Order of two Bloch levels at U in an orthorhombic lattice with space group Pnnn

A particle in the infinite continuum has H = −∇² + V, with

V = −C₁ + C₂ + C₃
C₁ = sin x sin z
C₂ = cos x cos y cos z
C₃ = cos 2x sin y sin z

The coordinates are the phases bᵢ·r of the cell's reciprocal basis, so ∇² = ∂x² + 1.5∂y² + 2∂z², with energies in units of ħ²b₁²/2m. Reciprocal vectors G = (h, j, l) have integer entries, and |G|² = h² + 1.5j² + 2l².

At Bloch vector k = (1/2, 0, 1/2), sector A is even under (x, y, z) → (−x, −y, −z) and (x + π, −y, z + π). Sector B is even under (−x + π, −y + π, z), and odd under (−x + π, y, −z + π). Bound their lowest levels, E_A and E_B, and Δ = E_B − E_A.

Bounds are rounded outwards (lower ones down, upper ones up), and each term in a sum's upper bound is rounded up. Percentages, and bounds on Δ for this V, come from the printed numbers.

Term by term V ≥ −(1×1 + 1×1 + 1×1) = −3, and subdividing the cell proves V ≥ v = −2.01.

Sector A has symmetrized waves of kinetic energy 0.75, 2.25, 2.25, …, of which twelve are needed.

function | kinetic energy t | mean square
f₁ = cos(x/2 − z/2) | 0.75 | 1/2
f₂ = cos(x/2 − z/2) cos y | 2.25 | 1/4
f₃ = cos(3x/2 + z/2) | 2.75 | 1/2
f₄ = cos(3x/2 + z/2) cos y | 4.25 | 1/4
f₅ = sin(3x/2 − z/2) sin y | 4.25 | 1/4
f₆ = cos(x/2 + 3z/2) | 4.75 | 1/2
f₇ = cos(x/2 + 3z/2) cos y | 6.25 | 1/4
f₈ = cos(3x/2 − 3z/2) | 6.75 | 1/2
f₉ = sin(5x/2 + z/2) sin y | 8.25 | 1/4
f₁₀ = sin(3x/2 + 3z/2) sin y | 8.25 | 1/4
f₁₁ = cos(3x/2 − 3z/2) cos y | 8.25 | 1/4
f₁₂ = sin(5x/2 − 3z/2) sin y | 12.25 | 1/4

C₁f₁ = (1/4) f₁ − (1/4) f₃ − (1/4) f₆ + (1/4) f₈
C₂f₁ = (1/4) f₂ + (1/4) f₄ + (1/4) f₇ + (1/4) f₁₁
C₃f₁ = −(1/4) f₅ + (1/4) f₉ + (1/4) f₁₀ − (1/4) f₁₂
Vf₁ = −0.25 f₁ + 0.25 f₂ + 0.25 f₃ + 0.25 f₄ − 0.25 f₅ + 0.25 f₆ + 0.25 f₇ − 0.25 f₈ + 0.25 f₉ + 0.25 f₁₀ + 0.25 f₁₁ − 0.25 f₁₂

So f₁ has energy θ = 0.75 − 0.25 = 0.5, and squared couplings (after normalization) w₂ = 0.25²/2 = 0.03125, w₃ = 0.25² = 0.0625, w₄ = 0.25²/2 = 0.03125, w₅ = 0.25²/2 = 0.03125, w₆ = 0.25² = 0.0625, w₇ = 0.25²/2 = 0.03125, w₈ = 0.25² = 0.0625, w₉ = 0.25²/2 = 0.03125, w₁₀ = 0.25²/2 = 0.03125, w₁₁ = 0.25²/2 = 0.03125 and w₁₂ = 0.25²/2 = 0.03125. W = V − v is nonnegative with mean 1.76 in f₁, so Cauchy–Schwarz gives W ≥ |Wf₁⟩⟨Wf₁|/⟨f₁, Wf₁⟩ (Aronszajn). This rank-one term lifts the lowest level of −∇² + v from −1.26 to at least E, for any E between that and the next level, 0.24, at which Σ w/(t + v − E) ≤ 1.76²/(E + 1.26) − 1.76. At E = 0.12 the left side is 0.03125/0.12 + 0.0625/0.62 + 0.0625/2.12 + 0.0625/2.62 + 0.03125/4.12 + 0.0625/4.62 + 0.09375/6.12 + 0.03125/10.12 ≤ 0.261 + 0.101 + 0.030 + 0.024 + 0.008 + 0.014 + 0.016 + 0.004 = 0.458 and the right is at least 0.484, so E_A ≥ 0.12. V averages 0 in f₃, so f₁ + u f₃ has energy (0.5 + 0.5 u + 2.75 u²)/(1 + u²), and u = −0.11 gives E_A ≤ 0.48.

Sector B starts at t = 0.75, 2.25, 2.25, …, of which twelve are needed.

function | t | mean square
g₁ = cos(x/2 + z/2) + sin(x/2 − z/2) | 0.75 | 1
g₂ = cos(x/2 + z/2) cos y − sin(x/2 − z/2) cos y | 2.25 | 1/2
g₃ = sin(3x/2 + z/2) − cos(3x/2 − z/2) | 2.75 | 1
g₄ = sin(3x/2 + z/2) sin y − cos(3x/2 − z/2) sin y | 4.25 | 1/2
g₅ = sin(3x/2 + z/2) cos y + cos(3x/2 − z/2) cos y | 4.25 | 1/2
g₆ = sin(x/2 + 3z/2) + cos(x/2 − 3z/2) | 4.75 | 1
g₇ = sin(x/2 + 3z/2) cos y − cos(x/2 − 3z/2) cos y | 6.25 | 1/2
g₈ = cos(3x/2 + 3z/2) − sin(3x/2 − 3z/2) | 6.75 | 1
g₉ = cos(5x/2 + z/2) sin y + sin(5x/2 − z/2) sin y | 8.25 | 1/2
g₁₀ = cos(3x/2 + 3z/2) cos y + sin(3x/2 − 3z/2) cos y | 8.25 | 1/2
g₁₁ = cos(3x/2 + 3z/2) sin y − sin(3x/2 − 3z/2) sin y | 8.25 | 1/2
g₁₂ = sin(5x/2 + 3z/2) sin y + cos(5x/2 − 3z/2) sin y | 12.25 | 1/2

C₁g₁ = −(1/4) g₁ − (1/4) g₃ + (1/4) g₆ − (1/4) g₈
C₂g₁ = (1/4) g₂ + (1/4) g₅ − (1/4) g₇ + (1/4) g₁₀
C₃g₁ = (1/4) g₄ − (1/4) g₉ + (1/4) g₁₁ + (1/4) g₁₂
Vg₁ = 0.25 g₁ + 0.25 g₂ + 0.25 g₃ + 0.25 g₄ + 0.25 g₅ − 0.25 g₆ − 0.25 g₇ + 0.25 g₈ − 0.25 g₉ + 0.25 g₁₀ + 0.25 g₁₁ + 0.25 g₁₂

Here θ = 0.75 + 0.25 = 1, and w₂ = 0.25²/2 = 0.03125, w₃ = 0.25² = 0.0625, w₄ = 0.25²/2 = 0.03125, w₅ = 0.25²/2 = 0.03125, w₆ = 0.25² = 0.0625, w₇ = 0.25²/2 = 0.03125, w₈ = 0.25² = 0.0625, w₉ = 0.25²/2 = 0.03125, w₁₀ = 0.25²/2 = 0.03125, w₁₁ = 0.25²/2 = 0.03125 and w₁₂ = 0.25²/2 = 0.03125. Now W has mean 2.26, and E = 0.2 lies between −1.26 and 0.24. The sum is 0.03125/0.04 + 0.0625/0.54 + 0.0625/2.04 + 0.0625/2.54 + 0.03125/4.04 + 0.0625/4.54 + 0.09375/6.04 + 0.03125/10.04 ≤ 0.782 + 0.116 + 0.031 + 0.025 + 0.008 + 0.014 + 0.016 + 0.004 = 0.996, against 2.26²/1.46 − 2.26 ≥ 1.238, so E_B ≥ 0.2. V averages 0 in g₃, so g₁ + u g₃ has energy (1 + 0.5 u + 2.75 u²)/(1 + u²), and u = −0.14 gives E_B ≤ 0.97.

So far −0.28 ≤ Δ ≤ 0.85, which leaves the order open. Now let P project on a sector's n functions of least kinetic energy, listed above or not. Ritz's upper bound ignores the rest. Schur's lower bound keeps the couplings to them, but lowers V to −2.01 among them. Aronszajn's lowers W = V + 2.01 ≥ 0 to WP(PWP)⁻¹PW, and also bounds the second level, which Temple's inequality needs.

sector | n | Ritz (upper) | Schur | Aronszajn | Temple | (upper − best lower)/splitting | time
A | 1 | 0.50 | 0.09 | 0.12 | no bound | 79% | 4 ms
A | 3 | 0.48 | 0.26 | 0.29 | −0.58 | 40% | 5 ms
A | 7 | 0.427 | 0.381 | 0.383 | 0.251 | 9.2% | 4 ms
A | 17 | 0.3971 | 0.3926 | 0.3927 | 0.3665 | 0.92% | 7 ms
A | 41 | 0.39349 | 0.39332 | 0.39333 | 0.39166 | 0.033% | 10 ms
A | 94 | 0.3933466 | 0.3933441 | 0.3933442 | 0.3932982 | 0.00050% | 26 ms
B | 1 | 1.00 | 0.18 | 0.20 | no bound | 167% | 4 ms
B | 3 | 0.98 | 0.50 | 0.55 | −4.58 | 90% | 6 ms
B | 7 | 0.903 | 0.857 | 0.858 | 0.756 | 9.4% | 4 ms
B | 17 | 0.8750 | 0.8710 | 0.8710 | 0.8492 | 0.84% | 6 ms
B | 41 | 0.87188 | 0.87168 | 0.87168 | 0.86981 | 0.042% | 10 ms
B | 94 | 0.8717061 | 0.8717043 | 0.8717043 | 0.8716725 | 0.00038% | 26 ms

Hence 0.4783577 ≤ Δ ≤ 0.4783619, and A is lower. Among all the levels at this k (uncertified), E_A is shared by bands 1 and 2 and E_B is shared by bands 3 and 4.

First-order perturbation theory gives Δ = 0.5. Second order gives 0.5 − 0.03125/1.5 − 0.0625/2 − 0.0625/3.5 − 0.0625/4 − 0.03125/5.5 − 0.0625/6 − 0.09375/7.5 − 0.03125/11.5 ≈ 0.3831 for A, which is provably too low, by about 2.1% of |Δ|. For B it gives 1 − 0.03125/1.5 − 0.0625/2 − 0.0625/3.5 − 0.0625/4 − 0.03125/5.5 − 0.0625/6 − 0.09375/7.5 − 0.03125/11.5 ≈ 0.8831, which is provably too high, by about 2.4% of |Δ|.

With λV in place of V, second order predicts Δ ≈ 0.5 λ.

λ | predicted | certified Δ
−1 | −0.500 | [−0.479, −0.478]
0.25 | 0.125 | [0.124, 0.125]
0.5 | 0.250 | [0.247, 0.248]
1 | 0.500 | [0.478, 0.479]
2 | 1.00 | [0.869, 0.870]
4 | 2.00 | [1.59, 1.60]